Using the spin of an open shell in a 2-RDM bound: 9 electrons in 6 orbitals of Cl₂⁺ at 1.73 Å

Cl₂⁺, with its nuclei 1.73 Å apart along z. We keep 9 electrons in 6 atom-centred combinations of ROHF/cc-pVDZ orbitals of the doublet, and freeze the other 24. They are 1 = sp(Cl1→Cl2), 2 = sp(Cl2→Cl1), 3 = py(Cl1), 4 = py(Cl2), 5 = px(Cl1), 6 = px(Cl2).

H = Σ h_pq E_pq + ½ Σ (pq|rs)(E_pq E_rs − δ_qr E_ps), where E_pq = a_p†a_q + b_p†b_q, and a and b annihilate up and down electrons. Our bounds are for this finite model, defined by these rounded integrals, with h_pq = h_qp, (pq|rs) = (qp|rs) = (rs|pq) and all others zero. All energies are in millihartree.
h11 = −4444, h22 = −4444, h33 = −3948, h44 = −3948, h55 = −3942, h66 = −3942, h12 = −653, h34 = −166, h56 = −169
(11|11) = 657, (11|22) = 436, (11|33) = 522, (11|44) = 335, (11|55) = 521, (11|66) = 333, (22|22) = 657, (22|33) = 335, (22|44) = 522, (22|55) = 333, (22|66) = 521, (33|33) = 551, (33|44) = 285, (33|55) = 492, (33|66) = 276, (44|44) = 551, (44|55) = 276, (44|66) = 492, (55|55) = 555, (55|66) = 280, (66|66) = 555
(12|12) = 28, (13|13) = 47, (14|14) = 4, (15|15) = 45, (16|16) = 4, (23|23) = 4, (24|24) = 47, (25|25) = 4, (26|26) = 45, (34|34) = 6, (35|35) = 31, (36|36) = 1, (45|45) = 1, (46|46) = 31, (56|56) = 5
(11|12) = 58, (11|34) = 17, (11|56) = 17, (22|12) = 58, (22|34) = 17, (22|56) = 17, (33|12) = 22, (33|34) = 5, (33|56) = 6, (44|12) = 22, (44|34) = 5, (44|56) = 6, (55|12) = 21, (55|34) = 5, (55|56) = 6, (66|12) = 21, (66|34) = 5, (66|56) = 6
(12|34) = 9, (12|56) = 8, (13|14) = 9, (13|23) = 3, (13|24) = 14, (14|23) = 3, (14|24) = 3, (15|16) = 8, (15|25) = 3, (15|26) = 14, (16|25) = 3, (16|26) = 3, (23|24) = 9, (25|26) = 8, (34|56) = 4, (35|46) = 3, (36|45) = 1

How cheaply can we narrow the window on the energy E of the lowest doublet, and how much comes from its spin alone? The variational 2-RDM (two-electron reduced density matrix) lower bound, or bootstrap, is a semidefinite program. Its unknowns are the one- and two-body moments (expectation values), and it minimizes ⟨H⟩ under conditions that the true state meets. The moments that it finds, the minimizer, need not be those of any state. They can be taken real, and averaged over spin rotations and the changes of orbitals' signs that leave H unchanged. For an open shell, averaging over rotations makes the program smaller but the bound weaker. We start with the sum rules ⟨N⟩ = 9, ⟨E_pq N⟩ = 9⟨E_pq⟩ and ⟨S²⟩ = ¾, and with ⟨O†O⟩ ≥ 0 for every O that removes two electrons (the P condition), adds two (Q) or moves one (G). Our plan from the start is to take the state with Sz = S in place of the average over rotations. In the first step we compare that with some cheap conditions, and then we set a target for the gap. At each later step we try further conditions, going on to larger ones, up to a limit, if none gains much. We shortlist them by their results, and from that list keep the cheapest that meets the target, or else the cheapest that gains at least two thirds as much as the best.

For orbital 1, say, α1 = a1†a1, β1 = b1†b1, α1′ = 1 − α1, n1 = E11, m1 = 2 − n1, q1 = n1 − 1, S1 is its spin, and z1 projects on zero occupation. A configuration lists the number of electrons in each orbital. The upper bound comes from a trial state, here the lowest doublet eigenvector, at −23298.089. Its main configurations, with their weights rounded down, are 112122 27.3%, 111222 27.3%, 022122 14.4%, 201222 14.4%, 202122 8.0%, 021222 8.0%. Numbers are computed in floating point unless they are called proved. Proved bounds are rounded outwards. Unproved energies and gains can be off by 1 in their last digit, as we round them so that they add up. Working uses the printed numbers, an expectation value given without working uses the unrounded moments, and a 0 may be a small number rounded.

Step 1. P, Q and G give −23299.213, which leaves a gap of 1.124. We show a few of the moments, rounded, in units of 10⁻⁵. We mostly pick ones that differ a lot from the trial state's, or that a test below depends on.
moment | meaning | trial state | minimizer
S1·S3 | spin correlation of sp(Cl1→Cl2) and py(Cl1) | 593 | 1133
S1·S4 | spin correlation of sp(Cl1→Cl2) and py(Cl2) | −611 | −1130
S2·S4 | spin correlation of sp(Cl2→Cl1) and py(Cl2) | 593 | 1133
S3·S6 | spin correlation of py(Cl1) and px(Cl2) | 0 | 32
S4·S5 | spin correlation of py(Cl2) and px(Cl1) | 0 | 32
E65 | an electron from px(Cl1) to px(Cl2) | 82 | 250
E15² | a pair from px(Cl1) to sp(Cl1→Cl2) | −2324 | −2862
Against the trial state, the minimizer changes the terms of H that move no electrons by −2.04. Among the others, it saves most on moving an electron from px(Cl1) to px(Cl2) (−0.35), then a pair from px(Cl1) to sp(Cl1→Cl2) (−0.24), then a pair from px(Cl2) to sp(Cl2→Cl1) (−0.24).

In this step we search separately for inequalities that involve the total spin, and reserve up to two numbered tests for them, even if other kinds of test promise more. To find the other numbered tests, we scan thousands of simple inequalities and equations at the minimizer, and pick a few that it breaks, favouring short ones with a large estimated gain.

(1) Let T = S5 + S6, the spin of px(Cl1) and px(Cl2), and R = S − T. They must couple to spin ½, so T·S = ½(S² + T² − R²) is 0 if T² = 0, and otherwise has these ranges: T² = ¾, −¼ to ¾; T² = 2, −½ to 1. So T² − T·S ≥ 0.
⟨T·R⟩ = ⟨S1·S5 + S2·S5 + S3·S5 + S4·S5 + S1·S6 + S2·S6 + S3·S6 + S4·S6⟩ = 4 + (−1) + 3 + 32 + (−1) + 4 + 32 + 3 = 76
With T·S = T² + T·R, ⟨T² − T·S⟩ = ⟨−T·R⟩ = −76, which is impossible. The trial state gives 0.

(2) Let T = S3 + S4, the spin of py(Cl1) and py(Cl2), and R = S − T. They must couple to spin ½, so T·S = ½(S² + T² − R²) is 0 if T² = 0, and otherwise has these ranges: T² = ¾, −¼ to ¾; T² = 2, −½ to 1. So T² − T·S ≥ 0.
⟨T·R⟩ = ⟨S1·S3 + S2·S3 + S3·S5 + S3·S6 + S1·S4 + S2·S4 + S4·S5 + S4·S6⟩ = 1133 + (−1130) + 3 + 32 + (−1130) + 1133 + 32 + 3 = 76
With T·S = T² + T·R, ⟨T² − T·S⟩ = ⟨−T·R⟩ = −76, which is impossible. The trial state gives 35. Mixing in 76/111 ≈ 68% of the trial state would repair it, so alone it can close at most that much of the gap.

Erdahl's T1 condition is ⟨O†O + OO†⟩ ≥ 0 for any sum O of products of three annihilators. The three-body terms cancel. T2 is like T1, but for products of a creator followed by two annihilators. T2′ extends T2 by letting each of its two squares add its own single annihilators, on any of the same orbitals, to O. Braces limit O to some orbitals. Three sets in braces give the orbitals for each of O's three factors. We can ask that a few orbitals have a positive reduced density matrix, with only the electron numbers and spins that the other orbitals can complete. Its higher moments are new unknowns, shared with any other condition on those orbitals.
A condition's cost is its number of Lagrange multipliers: one for an equation or inequality, and r(r + 1)/2 for each spin block with r rows, which makes 2034 for P, Q and G. Its least eigenvalue is that of its matrix at the current minimizer, in the moments' units, with a row for each distinct product of operators. Its gain is the rise in the bound when we add it and solve again. A density matrix has a row for each allowed state. Higher moments are chosen to make the least eigenvalue as large as possible, even where kept conditions share them.
Instead of averaging over rotations, we can take the member |ψ⟩ of the multiplet with Sz = S. Its up and down moments are then separate unknowns, the sum rules say that N↑ − 5, N↓ − 4 and S₊ = Σ a_p†b_p annihilate it, and each block has one change in Sz instead of one spin.
To search for good orbitals for a type of condition, we estimate the gains of many choices, solve with up to three of the most promising, and list the best. Other candidates may just take the orbitals of a numbered test. In all we solve with 14 conditions, and list 9.
condition | cost | least eigenvalue | gain
(1) alone | 1 | – | 0.021
(2) alone | 1 | – | 0.037
(1) for every choice of orbitals | 15 | – | 0.056
(2) for every choice of orbitals | 15 | – | 0.056
density matrix of {1,2,3,4} | 297 | −24 | 0.868
T2′ on {1,2,3} | 606 | −69 | 0.157
T1 on {1,4,5}{2,3,6}{1,2,3,4,5,6} | 1656 | −49 | 0.102
T2 on {1,2,3,4}†{1,2,3}{1,2,4} | 1896 | −168 | 0.710
P, Q and G for Sz = S | 5772 | – | 0.898
Taking Sz = S gains most in this table, but we put a low cap on the others' cost. Adding all of T1 instead would gain 0.210 at a cost of 2695. As planned, we take Sz = S from now on, and the gap falls to 0.226. We set a target of 0.015.

Step 2.
moment | meaning | trial state | minimizer
z5 | px(Cl1) empty | 61 | 70
q3q4 | excess electrons in py(Cl1) times excess electrons in py(Cl2) | 0 | 330
q4m6 | excess electrons in py(Cl2) times holes in px(Cl2) | 99 | 304
α3 − β3 | spin density of py(Cl1) | 49976 | 49804
α4 − β4 | spin density of py(Cl2) | 49976 | 49804

(3) X = β4 + α5′ + α6′ − β5′ − β6′ takes integer values, so X(X − 1) ≥ 0.
⟨½X(X − 1)⟩ = ⟨β5′ + β6′ + β4α5′ − β4β5′ + β4α6′ − β4β6′ − α5′β5′ + α5′α6′ − β5′α6′ − α5′β6′ + β5′β6′ − α6′β6′⟩ = 243 + 243 + 18 − 182 + 67 − 237 − 70 + 0 − 14 − 14 + 0 − 70 = −16, which is impossible. The trial state gives 0.

(4) In a doublet, the spins of sp(Cl1→Cl2) and sp(Cl2→Cl1) are correlated equally along every axis, since 3 S1z S2z − S1·S2 has spin 2, which can't couple ½ to ½.
⟨3 S1z S2z − S1·S2⟩ = ⟨½ α1α2 − ½ β1α2 − ½ α1β2 + a1†b2†b1a2 + ½ β1β2⟩ = ½(238) − ½(27633) − ½(27633) + 27411 + ½(184) = −11, which is impossible.

(5) This tests the amplitude for moving a pair from px(Cl1) to px(Cl2) with the T2 operators u = a5†b4b6 and v = a6†b4b5, writing (u,v) for ⟨u†v + vu†⟩.
(u,u) = ⟨β4α5′β6 + β4′α5β6′⟩ = ⟨β6′ + β4α5′ − β4β6′ − α5′β6′⟩ = 243 + 18 − 237 − 14 = 10
(v,v) = ⟨β4β5α6′ + β4′β5′α6⟩ = ⟨β5′ − β4β5′ + β4α6′ − β5′α6′⟩ = 243 − 182 + 67 − 14 = 114
(u,v) = ⟨−a6†b6†b5a5⟩ = −64
For O = 2u + v, (O,O) = 4(10) + 114 + 4(−64) = −102, which is impossible. The trial state gives 2.

Spin-resolved P, Q and G count only the part of O|ψ⟩ whose spin equals its Sz = M ≥ 0. With O′ = [S₊, O] and O″ = [S₊, O′], its squared norm is ⟨O†O⟩ − ⟨O′†O′⟩/(2M + 2) + ⟨O″†O″⟩/(2(2M + 2)(2M + 3)). The quadrupole sum rules say that all two-body operators of spin 2 have zero expectation in a doublet. The Brillouin conditions are ⟨[H, E_pq]⟩ = 0, which holds in any eigenstate.
We solve with 13 conditions, and list 10.
condition | cost | least eigenvalue | gain
Brillouin conditions | 15 | – | 0.000
(3) for every choice of orbitals | 60 | – | 0.007
density matrix of {4,5,6} | 100 | – | 0.052
T2 on {5,6} | 116 | −5.3 | 0.001
(5) for every choice of orbitals | 120 | – | 0.054
quadrupole sum rules | 120 | – | 0.044
T2 on {2,3,4}†{2}{1,3} | 384 | −7.4 | 0.004
spin-resolved P | 786 | 9.3 | 0.000
spin-resolved Q | 786 | 0 | 0.000
spin-resolved G | 3294 | −16 | 0.022
Nothing comes from the Brillouin conditions, since P, Q and G are the same in any orbitals, so that no rotation of the minimizer can lower its energy. We keep the density matrix of {4,5,6}, and the gap falls to 0.174.

Step 3.
moment | meaning | trial state | minimizer
m6 | holes in px(Cl2) | 137 | 252
q3q4 | excess electrons in py(Cl1) times excess electrons in py(Cl2) | 0 | 216
α4 − β4 | spin density of py(Cl2) | 49976 | 49859
α5 − β5 | spin density of px(Cl1) | 0 | 107
E65 | an electron from px(Cl1) to px(Cl2) | 82 | 191

(6) In a doublet, the spins of py(Cl1) and px(Cl1) are correlated equally along every axis, since 3 S3z S5z − S3·S5 has spin 2, which can't couple ½ to ½.
⟨3 S3z S5z − S3·S5⟩ = ⟨−½ α3α5′ + ½ β3α5′ + ½ α3β5′ + a3†b5†b3a5 − ½ β3β5′⟩ = −½(72) + ½(54) + ½(179) + (−1) − ½(173) = −7, which is impossible.

We solve with 22 conditions, and list 12. From a long list like this one we also drop some at random, but never the best of all.
condition | cost | least eigenvalue | gain
(5) for every choice of orbitals | 120 | – | 0.011
quadrupole sum rules | 120 | – | 0.028
spin-resolved P | 786 | 7.6 | 0.000
spin-resolved Q | 786 | 0 | 0.000
T2 on {3,5,6} | 1422 | −18 | 0.012
T1 on {1,2}{1,2,3,5}{1,2,4,5} | 1496 | −12 | 0.002
T2′ on {3,5,6} | 1896 | −18 | 0.012
T2 on {1,2,3,4}†{1,4}{1,2,4} | 2136 | −16 | 0.028
spin-resolved G | 3294 | −11 | 0.012
T2′ on {1,2,3,4}†{1,2}{1,2,3,4} | 6272 | −40 | 0.068
T2 on {1,2,4,6} | 8432 | −16 | 0.033
all of T1 | 8610 | −20 | 0.041
We keep T2′ on {1,2,3,4}†{1,2}{1,2,3,4}, and the gap falls to 0.106.

Step 4.
moment | meaning | trial state | minimizer
m6 | holes in px(Cl2) | 137 | 532
q3q4 | excess electrons in py(Cl1) times excess electrons in py(Cl2) | 0 | 763
α4 − β4 | spin density of py(Cl2) | 49976 | 49582
α6 − β6 | spin density of px(Cl2) | 0 | 384
E65 | an electron from px(Cl1) to px(Cl2) | 82 | 462
Against the trial state, the minimizer changes the terms of H that move no electrons by −0.395. Among the others, it saves most on moving an electron from px(Cl1) to px(Cl2) (−0.811).

(7) In a doublet, the spins of py(Cl1) and py(Cl2) are correlated equally along every axis, since 3 S3z S4z − S3·S4 has spin 2, which can't couple ½ to ½.
⟨3 S3z S4z − S3·S4⟩ = ⟨½ α3α4 − ½ β3α4 − ½ α3β4 + a3†b4†b3a4 + ½ β3β4⟩ = ½(99916) − ½(50349) − ½(50364) + 0 + ½(787) = −5, which is impossible.

condition | cost | least eigenvalue | gain
quadrupole sum rules | 120 | – | 0.017
density matrices of {1,2,6}, {1,3,4}, {2,3,4} and {3,5,6} | 400 | – | 0.015
T2 on {1,2}†{1,2}{5,6} | 672 | −4.8 | 0.008
spin-resolved P | 786 | 11 | 0.000
spin-resolved Q | 786 | 0 | 0.000
spin-resolved G | 3294 | −0.85 | 0.002
T2 on {1,2,4,6} | 8432 | −4.6 | 0.023
all of T1 | 8610 | −0.85 | 0.000
T2′ on {1,2,3,5}†{1,2,3}{1,2,4,5} | 17334 | −9.5 | 0.087
The last addition has cut the gain of all of T1 from 0.041 to 0.000. We keep T2′ on {1,2,3,5}†{1,2,3}{1,2,4,5}, and the gap falls to 0.019.

We stop here, as the bound is within 0.03 of the exact energy.

The bound falls short of the target. All three spin-resolved conditions and the quadrupole sum rules, in place of our additions, would leave 0.182. Leaving out each addition in turn would lose 0.040, 0.003 and 0.087. For comparison, P, Q and G for Sz = S would leave 0.169 with all of T1 at a cost of 8610, or 0.000 with all of T2′ at a cost of 109632.

For the conditions that we kept, the Lagrange multipliers write H as a constant plus terms with nonnegative expectation values (a sum-of-squares certificate, too long to print). Rounding them and the trial state, checking in exact arithmetic and rounding the result outwards proves −23298.109 ≤ E ≤ −23298.089.
Evaluating the certificate in the trial state shows where the remaining gap is, rounded so as to add up: 0.002 in Q, 0.007 in G, 0.001 in the density matrix of {4,5,6} and 0.009 in T2′ on {1,2,3,5}†{1,2,3}{1,2,4,5}. The other conditions have under 0.001 each.